Limits on short-range order in an alloy on the hexagonal diamond lattice

The infinite hexagonal diamond lattice has sites (1,0,−1), (0,0,0), (0,0,3), (1,0,4), repeated with periods (1,1,0), (−1,2,0) and (0,0,8), with metric R² = 8x² + 8xy + 8y² + z². A fraction θ of the sites hold solute atoms (n = 1), and the rest host atoms (n = 0). Each symmetry class of pairs has a mean P = ⟨nᵢnⱼ⟩ and a Warren–Cowley parameter α = (P − θ²)/(θ − θ²).

class | R² | example | pairs per site
1 | 9 | (1,0,−1) to (0,0,0), Δz = ±1 | 3/2
1′ | 9 | (0,0,0) to (0,0,3), Δz = ±3 | 1/2
2 | 24 | (0,0,0) to (1,1,0), Δz = 0 | 3
2′ | 24 | (0,0,0) to (1,0,4), Δz = ±4 | 3

Bound α₂′ from both sides, over all arrangements with (θ, α₁, α₁′, α₂) = (1/5, 0.75, −0.25, 0.5), (1/3, −0.3, 0.05, −0.2) or (1/4, 0.4, 0.35, 0).

An inequality that holds in every state of a small cluster can be averaged over all the cluster's symmetry images. That makes it a linear constraint on the moments (θ, P₁, P₁′, P₂, P₂′) in any configuration, periodic or not. Below, a, b, c, … are the values on a cluster's sites, in order, and brackets give the classes of their pairs. Coexisting domains of periodic structures attain any weighted mean of their moments.

For (1/5, 0.75, −0.25, 0.5), P = (1 + 4α)/25.
Trivially P₁ ≥ 0, so α₁ ≥ −1/4. Let I be the pure host, with moments (0, 0, 0, 0, 0). Let II be solute atoms only at (0,2,−1), (0,5,−1), (1,6,−1), (0,0,0), (3,0,0), (4,1,0), (0,3,3), (1,4,3), (0,6,3), (1,0,4), (4,0,4), (2,1,4), with periods (1,1,8), (−1,−1,8), (6,−6,0) (32-site cell, space group Cmc2₁), with moments (3/8, 0, 0, 1/6, 1/4). The mixture (7/15) I + (8/15) II attains it.
On the pair a (1,0,−1), b (0,0,0) [in class 1], L₁ = ⟨a(1−b)⟩ = θ − P₁ ≥ 0.
P₁ = θ − L₁ ≤ 1/5, so α₁ ≤ 1. Let III be the pure solute, with moments (1, 1, 1, 1, 1). The mixture (4/5) I + (1/5) III attains it.

Now fix α₁ = 0.75, so that P₁ = 4/25.
Trivially P₁′ ≥ 0, so α₁′ ≥ −1/4. Let IV be solute atoms only at (−2,0,−1), (1,0,−1), (0,−3,0), (0,0,0), (4,1,0), (1,−2,3), (3,0,3), (2,1,4), (0,2,4), (1,3,4), with periods (0,0,8), (−2,4,0), (5,2,0) (32-site cell, space group Cm), with moments (5/16, 1/8, 0, 1/12, 0). Let V be solute atoms only where 2x − 2y + 3z ≡ 2, 3 mod 6 (4-site cell, space group P-3m1), with moments (1/2, 1/2, 0, 1/2, 0). The mixture (13/25) I + (16/75) IV + (4/15) V attains it.
On (0,0,0), (0,0,3) [in class 1′], L₂ = ⟨b(1−a)⟩ = θ − P₁′ ≥ 0.
P₁′ = θ − L₂ ≤ 1/5, so α₁′ ≤ 1. Let VI be solute atoms only where x − y ≡ 0 mod 3 (4-site cell, space group P-6m2), with moments (1/2, 0, 1/2, 1/2, 0). The mixture (19/25) I + (2/25) VI + (4/25) III attains it.

Now fix α₁′ = −0.25, so that P₁ = 4/25 and P₁′ = 0.
On the triangle a (1,0,−1), b (0,0,0), c (1,1,0) [ab, ac in class 1; bc in 2], the integer N = b+c−a has ⟨N⟩ = θ and ⟨N²⟩ = 3θ − 4P₁ + 2P₂, so N(N−1) ≥ 0 gives L₃ = θ − 2P₁ + P₂ ≥ 0.
P₂ = 2P₁ + L₃ − θ ≥ 3/25, so α₂ ≥ 1/2. Let VII be solute atoms only where x + y + z ≡ 0 mod 2 (8-site cell, space group Pnma), with moments (1/2, 1/3, 0, 1/6, 1/6). The mixture (3/5) I + (6/25) VII + (4/25) V attains it.
On (0,0,0), (1,1,0) [in class 2], L₄ = ⟨a(1−b)⟩ = θ − P₂ ≥ 0.
P₂ = θ − L₄ ≤ 1/5, so α₂ ≤ 1. Let VIII be solute atoms only where z ≡ 0 mod 2 (4-site cell, space group P6₃mc), with moments (1/2, 0, 0, 1/2, 1/2). The mixture (3/5) I + (2/25) VIII + (8/25) V attains it.

Now fix α₂ = 0.5, so that P₁ = 4/25, P₁′ = 0 and P₂ = 3/25.
Trivially P₂′ ≥ 0, so α₂′ ≥ −1/4. Let IX be solute atoms only where 4x + 4y + 3z ≡ 0, 1, 4, 21 mod 24 (24-site cell, space group Pnna), with moments (1/3, 2/9, 0, 1/9, 0). The mixture (12/25) I + (9/25) IX + (4/25) V attains it.
On (1,0,−1), (0,0,0), (0,0,3) [ab in 1; bc in 1′; ac in 2′], (b+c−a)(b+c−a−1) ≥ 0 gives L₅ = θ − P₁ + P₁′ − P₂′ ≥ 0.
P₂′ = θ − P₁ + P₁′ − L₅ ≤ 1/25, so α₂′ ≤ 0. The mixture (3/5) I + (6/25) VII + (4/25) V attains it. These bounds on α₂′ span 20% of a lone pair's range, −1/4 to 1.

For (1/3, −0.3, 0.05, −0.2), P = (1 + 2α)/9, so P₁ = 2/45, P₁′ = 11/90 and P₂ = 1/15.
On the centred tetrahedron a (1,0,−4), b (1,0,−1), c (2,−1,0), d (0,0,0), e (1,1,0) [bc, bd, be in 1; ab in 1′; cd, ce, de in 2; ac, ad, ae in 2′], N = a+b+c+d+e has ⟨N⟩ = 5θ and ⟨N²⟩ = 5θ + 6P₁ + 2P₁′ + 6P₂ + 6P₂′, so (N−1)(N−2) ≥ 0 gives L₆ = 1 − 5θ + 3P₁ + P₁′ + 3P₂ + 3P₂′ ≥ 0.
P₂′ = (5θ + L₆ − 1 − 3P₁ − P₁′ − 3P₂)/3 ≥ 19/270, so α₂′ ≥ −11/60. Let X be solute atoms only at (0,2,−1), (0,0,0), (3,0,3), (1,0,4), with periods (0,0,8), (2,2,0), (−2,4,0) (16-site cell, space group Cmce), with moments (1/4, 0, 0, 0, 1/12). Let XI be solute atoms only where 8x + 3z ≡ 0, 1, 4, 21 mod 24 (12-site cell, space group C222₁), with moments (1/3, 1/9, 0, 0, 1/9). Let XII be solute atoms only where 2x − 5y ≡ 0, 3, 11, 14, 15, 23 mod 24 (32-site cell, space group Cmcm), with moments (3/8, 0, 3/8, 1/6, 0). Let XIII be solute atoms only where 2x + z ≡ 0, 1 mod 5 (20-site cell, space group C2/c), with moments (2/5, 2/15, 0, 1/15, 2/15). The mixture (14/45) X + (8/45) XI + (44/135) XII + (5/27) XIII attains it.
On the regular tetrahedron a (2,−1,0), b (0,0,0), c (1,1,0), d (1,0,4) [ab, ac, bc in 2; ad, bd, cd in 2′], N = a+b+c−d has ⟨N⟩ = 2θ and ⟨N²⟩ = 4θ + 6P₂ − 6P₂′, so N(N−1) ≥ 0 gives L₇ = θ + 3P₂ − 3P₂′ ≥ 0.
P₂′ = (θ + 3P₂ − L₇)/3 ≤ 8/45, so α₂′ ≤ 3/10. Let XIV be solute atoms only where x + y + 3z ≡ 0, 1 mod 6 (24-site cell, space group Pbcn), with moments (1/3, 0, 0, 1/9, 2/9). Let XV be solute atoms only where x + y ≡ 0 mod 3 (12-site cell, space group Cmcm), with moments (1/3, 1/9, 1/3, 0, 1/9). Let XVI be solute atoms only where x − y + 3z ≡ 0, 1 mod 6 (8-site cell, space group Pnnm), with moments (1/2, 1/6, 0, 1/6, 1/3). The mixture (2/45) X + (17/30) XIV + (11/30) XV + (1/45) XVI attains it. These bounds on α₂′ span 32% of a lone pair's range, −1/2 to 1.

For (1/4, 0.4, 0.35, 0), P = (1 + 3α)/16, so P₁ = 11/80, P₁′ = 41/320 and P₂ = 1/16.
On the sites of L₆, N = a−2b+c+d+e has ⟨N⟩ = 2θ and ⟨N²⟩ = 8θ − 12P₁ − 4P₁′ + 6P₂ + 6P₂′, so N(N−1) ≥ 0 gives L₈ = 3θ − 6P₁ − 2P₁′ + 3P₂ + 3P₂′ ≥ 0.
P₂′ = (6P₁ + 2P₁′ + L₈ − 3θ − 3P₂)/3 ≥ 23/480, so α₂′ ≥ −7/90. Let XVII be solute atoms only where x − y ≡ 0, 1 mod 6 (8-site cell, space group Pmmn), with moments (1/2, 1/3, 1/2, 1/6, 1/3). The mixture (93/320) I + (27/80) XV + (93/320) IX + (1/32) XVII + (1/20) V attains it.
On the sites of L₆, N = c+d+e−a−b has ⟨N⟩ = θ and ⟨N²⟩ = 5θ − 6P₁ + 2P₁′ + 6P₂ − 6P₂′, so N(N−1) ≥ 0 gives L₉ = 2θ − 3P₁ + P₁′ + 3P₂ − 3P₂′ ≥ 0.
P₂′ = (2θ − 3P₁ + P₁′ + 3P₂ − L₉)/3 ≤ 43/320, so α₂′ ≤ 23/60. The mixture (7/16) I + (3/16) XI + (1/20) XVI + (11/160) VII + (41/160) XVII attains it. These bounds on α₂′ span 35% of a lone pair's range, −1/3 to 1.

The searches whose results were kept took 0.2 s, with candidate clusters and inequalities already listed.